Exactly solvable pieces for the spin-5/2 Heisenberg model on the honeycomb lattice

Spins 5/2 sit on the infinite honeycomb lattice. Its 2D cell has two sites (A1, A2), and A2(−1,0) is A2 shifted by (−1,0) cells. Each cell's three bonds are equivalent, with J = 1: A1–A2, A1–A2(−1,0), A1–A2(0,−1).
H = Σ J Sᵢ·Sⱼ counts each bond once, with ħ = 1. Bound the ground-state energy per site, e.

Decimal bounds are rounded outwards (lower ones down, upper ones up). Gaps and percentages come from the printed numbers.

Let c be the mean of ⟨S·S⟩ over the bonds. There are 3/2 bonds per site, so e = (3/2)c. An operator inequality on a small piece, averaged over its symmetry copies, constrains c in any state. Minimizing e under such constraints gives a lower bound. A piece's sites are numbered as listed, and a sum of spins shares its letter with its quantum number.

Single bonds allow −35/4 ≤ c ≤ 25/4, so e ≥ −105/8, with the optimum c = −35/4.

Stars.
(a) On the three-arm star {A1, A2, A2(−1,0), A2(0,−1)}, K = S₂+S₃+S₄ and T = S₁+K give S₁·K = (1/2)T(T+1) − (1/2)K(K+1) − 35/8, with minimum −85/4 at (K, T) = (15/2, 5) (next −75/4 at (13/2, 4), then −65/4 at (11/2, 3)). Its three bonds give 3c ≥ −85/4, which the last optimum's −105/4 violates.
By (a), e = (1/2)(3c) ≥ −85/8, now at c = −85/12.

Trial states give upper bounds.
Put A2 down and A1 up in every cell. Then 3 of 3 bonds are antiparallel, so c = −25/4 and e ≤ −75/8 = −9.375.
On each antiparallel bond, with i up and j down, now apply exp(−2iθ SˣᵢSʸⱼ), and write s = sin θ, u = cos θ. These gates commute, and a partner of spin S shortens a site's mean spin by u^(2S). Summing 2S over a site's partners gives m = 15. With g = uᵐ⁻¹, a gated bond's ⟨S·S⟩ is multiplied by gᵢgⱼ + s(gᵢ + gⱼ):
  c = −(25/4)u²⁸ − (25/2)su¹⁴
At s = 0.07, c ≈ −6.6801 and e ≤ −10.0201.

Each row keeps the pieces above it, except in the last column. Gaps run from the exact fractions above to the −10.0201 of the gated state, relative to its magnitude.
pieces added | inequalities kept for these pieces (the strongest for each left side) | e ≥ | gap | e ≥ from these and single bonds
single bonds | 2 | −13.1250 | 31% | −13.1250
stars | 1 | −10.6250 | 6.0% | −10.6250

So −10.6250 ≤ e ≤ −10.0201.